Moment hierarchy for the transverse-field Ising ferromagnet on the bond-decorated fluorite net, J = (−1, −1), h = 1.5

Spins 1/2 with Pauli matrices X, Y, Z sit on the infinite fluorite net with an extra site on every bond. Its 3D cell has eleven sites (A, B1, B2, C1 to C8), and C7(0,0,−1) is C7 shifted by (0,0,−1) cells. Each cell's 16 bonds form two symmetry classes:
class 1, J₁ = −1: A–C1, A–C2, A–C3, A–C4, A–C5, A–C6, A–C7(0,0,−1), A–C8 (making eight-arm stars)
class 2, J₂ = −1: B1–C2, B1–C4(0,−1,0), B1–C7, B1–C8(−1,0,0), B2–C1(0,0,−1), B2–C3, B2–C5(1,0,0), B2–C6(0,1,0) (making four-arm stars)
H = Σ J ZᵢZⱼ − h Σ Xᵢ counts each bond once, with h = 1.5. Bound the ground-state energy per site, e.

Bounds and proved ranges are rounded outwards (lower ends down, upper ends up). Gaps and percentages come from the printed numbers.

Let z₁, z₂ be the means of ⟨ZZ⟩ over each class and x(A), x(B), x(C) those of ⟨X⟩ over each letter's sites. Then e = −(8/11)z₁ − (8/11)z₂ − (3/22)x(A) − (3/11)x(B) − (12/11)x(C). Squares give a first bound. Products are symmetrized, so that anticommuting strings cancel, and a string outside H is bounded by ±1.
Call A site 0 and C1, C2, C3, C4, C5, C6, C8, C7(0,0,−1) sites 1 to 8, with T₁ = Z₀Z₁+Z₀Z₂+Z₀Z₃+Z₀Z₄+Z₀Z₅+Z₀Z₆+Z₀Z₇+Z₀Z₈ and T₂ = X₀. For V = −1.39 + 0.12 T₁ + T₂,
  0 ≤ V² = 1.9321 − 0.3336 T₁ − 2.78 T₂ + 0.0144 T₁² + 0.24 T₁T₂ + T₂².
On average T₁ = 8z₁, T₂ = x(A), T₁² ≤ 64, T₁T₂ = 0 and T₂² = 1, so −2.6688 z₁ − 2.78 x(A) ≥ −3.8537.
Call B1 site 0 and C2, C7, C4(0,−1,0), C8(−1,0,0) sites 1 to 4, with T₁ = Z₀Z₁+Z₀Z₂+Z₀Z₃+Z₀Z₄ and T₂ = X₀. For V = −1.39 + 0.24 T₁ + T₂,
  0 ≤ V² = 1.9321 − 0.6672 T₁ − 2.78 T₂ + 0.0576 T₁² + 0.48 T₁T₂ + T₂².
On average T₁ = 4z₂, T₂ = x(B), T₁² ≤ 16, T₁T₂ = 0 and T₂² = 1, so −2.6688 z₂ − 2.78 x(B) ≥ −3.8537.
Call C1 site 0 and A, B2(0,0,1) sites 1 to 2, with T₁ = Z₀Z₁, T₂ = Z₀Z₂ and T₃ = X₀. For V = −1.39 + 0.55 T₁ + 0.42 T₂ + T₃,
  0 ≤ V² = 1.9321 − 1.529 T₁ − 1.1676 T₂ − 2.78 T₃ + 0.3025 T₁² + 0.462 T₁T₂ + 1.1 T₁T₃ + 0.1764 T₂² + 0.84 T₂T₃ + T₃².
On average T₁ = z₁, T₂ = z₂, T₃ = x(C), T₁² = 1, T₁T₂ ≤ 1, T₁T₃ = 0, T₂² = 1, T₂T₃ = 0 and T₃² = 1, so −1.529 z₁ − 1.1676 z₂ − 2.78 x(C) ≥ −3.873.
Multiplying by 0.04769, 0.0981 and 0.3924 and adding gives e ≥ −2.0816 + R, with the remainder R = −0.00002 z₁ − 0.0073 z₂ − 0.00379 x(A) − 0.00001 x(B) − 0.00004 x(C) (rounded away from zero). Since z₁ ≤ 1, z₂ ≤ 1, x(A) ≤ 1, x(B) ≤ 1 and x(C) ≤ 1, R ≥ −0.01116. So e ≥ −2.0928.

Any state bounds e from above. These repeat a unit along the given cell vectors, perhaps with commuting or disjoint gates on top, so that interval arithmetic can evaluate them on the infinite lattice.
optimized unit | repeated by | e ≤
eleven unentangled spins | (1,0,0) (0,1,0) (0,0,1) | −1.8955
eleven spins with 16 commuting gates exp(−iθSᶻSᶻ), one a bond, in local axes | (1,0,0) (0,1,0) (0,0,1) | −1.9035
one 11-site cluster | (1,0,0) (0,1,0) (0,0,1) | −1.9033
two 11-site clusters joined by three 4-site and one 3-site gate | (1,0,0) (1,−1,1) (0,1,1) | −1.9040

The matrix ⟨P†Q⟩ over any list of operators is positive semidefinite in every state. A ground state averaged over symmetries keeps its energy, so entries can be equated under translations and 48 point operations, and many vanish or coincide by spin symmetries and time reversal. Optimizing over the remaining entries, or moments, is a semidefinite program, whose dual certificate is verified in interval arithmetic. Lists are centred on A, B1 and C1, with 1 included, and reach is the sum of an operator's sites' distances from the centre, in bonds. For example, with A, C1, C2, C3 as sites 0 to 3, the matrix's real part includes
P \ Q | Z₀ | Z₁ | Z₂ | Z₃ | iY₀
Z₀ | 1 | z₁ | z₁ | z₁ | x(A)
Z₁ | z₁ | 1 | ⟨Z₁Z₂⟩ | ⟨Z₁Z₃⟩ | 0
Z₂ | z₁ | ⟨Z₁Z₂⟩ | 1 | ⟨Z₂Z₃⟩ | 0
Z₃ | z₁ | ⟨Z₁Z₃⟩ | ⟨Z₂Z₃⟩ | 1 | 0
iY₀ | x(A) | 0 | 0 | 0 | 1

rung | operators added (how many at each centre) | moments | e ≥ | relative gap to −1.9040 | uncertified z₁, z₂, x(A), x(B), x(C) | seconds
1 | X, Y, Z to reach 1 (27+15+9); H's own bond strings to reach 1 (8+4+2) | 30 | −1.9689 | 3.4% | 0.69, 0.70, 0.46, 0.55, 0.68 | <0.1
2 | X, Y, Z to reach 3 (123+111+69); H's own bond strings to reach 3 (16+8+12) | 187 | −1.9321 | 1.5% | 0.72, 0.69, 0.35, 0.51, 0.66 | 0.3
3 | other Pauli strings on bonds to reach 1 (64+32+16) | 356 | −1.9117 | 0.40% | 0.73, 0.68, 0.30, 0.49, 0.65 | 0.6
4 | products of spins two steps apart to reach 2 (324+90+99) | 1099 | −1.9080 | 0.21% | 0.73, 0.68, 0.28, 0.49, 0.65 | 4
5 | X, Y, Z to reach 5 (375+357+258); H's own bond strings to reach 9 (136+124+100); other Pauli strings on bonds to reach 3 (128+64+96) | 4252 | −1.9062 | 0.12% | 0.73, 0.69, 0.27, 0.48, 0.65 | 44

Starting from rung 4's −1.9080, each group of operators is either dropped or extended by one shell, and the extensions' gains were used to choose rung 5:
operators | e ≥ if dropped | next reach (how many) | moments | e ≥ if extended
X, Y, Z | −1.9105 | 4 (159+177+186) | 1645 | −1.9068
H's own bond strings | −1.9083 | 5 (40+36+22) | 1296 | −1.9079
other Pauli strings on bonds | −1.9110 | 3 (128+64+96) | 1699 | −1.9075
products of spins two steps apart | −1.9117 | not run | – | –
Dropping products of spins two steps apart costs most, 0.0037 or 93% of that rung's gap. Of the extensions that were run, that of X, Y, Z gains most, 0.0012 or 30% of that rung's gap.

Rung 5 raises the −2.0928 worked out above to −1.9062, with a separate certificate that isn't printed. So −1.9062 ≤ e ≤ −1.9040, which is 0.0085 to 0.0107 below the unentangled state's −1.8955. Quantum Monte Carlo on 704 sites at temperature 1/10 gives an uncertified −1.9051 ± 0.0003. Minimizing and maximizing a mean under rung 4 and e ≤ −1.9040 bounds it too.
symmetry-averaged mean | rung 5, uncertified | best trial state | proved range
z₁ | 0.734 | 0.739 | 0.670 to 0.784
z₂ | 0.685 | 0.690 | 0.617 to 0.742
x(A) | 0.273 | 0.253 | not run
x(B) | 0.483 | 0.478 | not run
x(C) | 0.646 | 0.642 | 0.593 to 0.705
ZZ on A–B1 (2 steps) | 0.825 | not run | 0.737 to 0.890
ZZ on A–C7 (3 steps) | 0.725 | not run | 0.652 to 0.781
ZZ on A–A(1,0,0) (4 steps) | 0.917 | not run | 0.824 to 0.977

At other values of h, rung 4 and a state with commuting gates, its repeating unit and angles chosen afresh for each row, give these bounds, beside some of the rung's uncertified means:
h | e ≥ | e ≤ | relative gap | x(A) | x(B) | x(C) | ZZ on A–B1
0 | −1.4546 | −1.4545 | 0.0069% | 0.00 | 0.00 | 0.00 | 1.00
0.5 | −1.5068 | −1.5066 | 0.013% | 0.07 | 0.13 | 0.24 | 0.99
1 | −1.6601 | −1.6591 | 0.060% | 0.15 | 0.29 | 0.46 | 0.94
2 | −2.2450 | −2.2320 | 0.58% | 0.48 | 0.70 | 0.81 | 0.57
2.5 | −2.6622 | −2.6425 | 0.75% | 0.75 | 0.87 | 0.92 | 0.23
3.5 | −3.6073 | −3.6028 | 0.12% | 0.91 | 0.96 | 0.98 | 0.05